Delsarte–Yudin bounds for 84 particles on the sphere S²⁰ with the Coulomb repulsion 1/r

N = 84 classical particles lie on the unit sphere in ℝ²¹, and r is the chord between two. The energy E sums 1/r over all 3486 pairs, and E₀ is its minimum.

Bounds are rounded outwards (lower ones down, upper ones up). Gaps come from the printed bounds, and shares of the gap are rounded so that they add up.

With t = x·y = 1 − r²/2, a pair has f(t) = 1/(2 − 2t)^(1/2). The zonal polynomials of S²⁰ are P₁ = t, P₂ = (21t² − 1)/20, P₃ = (23t³ − 3t)/20, P₄ = (575t⁴ − 138t² + 3)/440, … By the addition theorem, each structure factor S_k = 1 + (1/42) Σ_pairs P_k(t) is a sum of squares. For h = Σ c_k P_k,
E = 3528 c₀ − 42 h(1) + Σ_pairs (f − h) + 42 Σ_(k≥1) c_k S_k,
so E₀ ≥ 3528 c₀ − 42 h(1) if h ≤ f and c₁, c₂, … ≥ 0.

Where should h touch f? The uniform moments are ⟨t^j⟩ = 0, 1/21, 0, 1/161, … If S₁ to S_m vanished, a particle's 83 partners would have Σ t^j = 84⟨t^j⟩ − 1 = −1, 3, −1, −11/23, … up to j = m. Rule m, the Gauss or Radau quadrature for these sums, puts w partners at each root t of a polynomial. As f's derivatives are nonnegative, its Hermite interpolant there is an h ≤ f. Each has c_k ≥ 0, and proves E₀ ≥ 42 Σ w f. The last column is the rule's own 1 + Σ w P_(m+1)(t), which no real configuration can make negative. All entries are calculated from the unrounded t and w.
m | polynomial | t (w) | f(t) | lower bound | S_(m+1)
1 | 83t + 1 | −0.012 (83) | 0.7029 | 2450.2 | −3.1
2 | (t + 1)(41t − 1) | −1 (2.95), 0.024 (80.05) | 0.5000, 0.7159 | 2468.82 | −2.2
3 | 31t² + 10t − 1 | −0.403 (15.84), 0.080 (67.16) | 0.5970, 0.7373 | 2476.765 | 1.2
At m = 4 the rule needs w = −8.0 at t = −1. Rule 3 has S₅ = 1.3, S₆ = 0.92, S₇ = 0.94, S₈ = 1.0, S₉ = 1.0, and nothing negative up to k = 16, so by duality those degrees add nothing.

For an explicit h of degree 3, round the nodes to −0.4, −0.4, 0.1, 0.1 (doubled where h is tangent). Calculated unrounded and shown to 7 decimals, f's divided differences are
order 0: 0.5976143, 0.5976143, 0.745356, 0.745356
order 1: 0.2134337, 0.2954834, 0.4140867
order 2: 0.1640994, 0.2372066
order 3: 0.1462144
h = 0.5976143 + 0.2134337(t + 0.4) + 0.1640994(t + 0.4)² + 0.1462144(t + 0.4)²(t − 0.1)
= 0.7069042 + 0.3564103t + 0.2664494t² + 0.1462144t³
= 0.7195923 + 0.3754818 P₁ + 0.2537614 P₂ + 0.1271429 P₃.
Here f − h = (t + 0.4)²(t − 0.1)² f⁽⁴⁾(ξ)/24 ≥ 0, h(1) = 1.4759784 and E₀ ≥ 2476.73.

The best of 688 numerical descents has, numerically, 3 kinds of site (48 + 32 + 4), with t from −0.624 to 0.248. Its verified energy gives 2476.765 ≤ E₀ ≤ 2477.443. Random positions average 2514.09, so the correlation energy (the amount that the upper bound saves) is 36.65. Relative to the correlation energy, the gap is 74% at degree 1, 24% at 2 and 1.8% at 3.

Of the remaining gap of 0.678, Σ (f − h) supplies 96.9% (all shares are uncertified, and from unrounded values). Here the trial's pairs are assigned to the relaxed optimum's nearest shell in t:
r | partners, relaxed | partners, trial | share of gap
1.356 | 67.2 | 71.48 | 75.2%
1.675 | 15.8 | 11.52 | 21.7%
The S_k supply 3.1%. Forbidding P_k at degree 3 adds the last column to the relative gap. A 0 means zero within the solvers' tolerance.
k | c_k | relaxed S_k | trial S_k | share of gap | loss
1 | 0.374 | 0 | 0 | 0% | 1100%
2 | 0.250 | 0 | 0.00054 | 0.9% | 72%
3 | 0.122 | 0 | 0.0029 | 2.2% | 22%

No slack term can exceed the gap, so a ground state has every r ≥ 0.49 (by interval bounds on the last f − h; the trial's least is 1.226) and S₁ ≤ 0.678/(42c₁) ≤ 0.044, or |Σx| ≤ 2.0.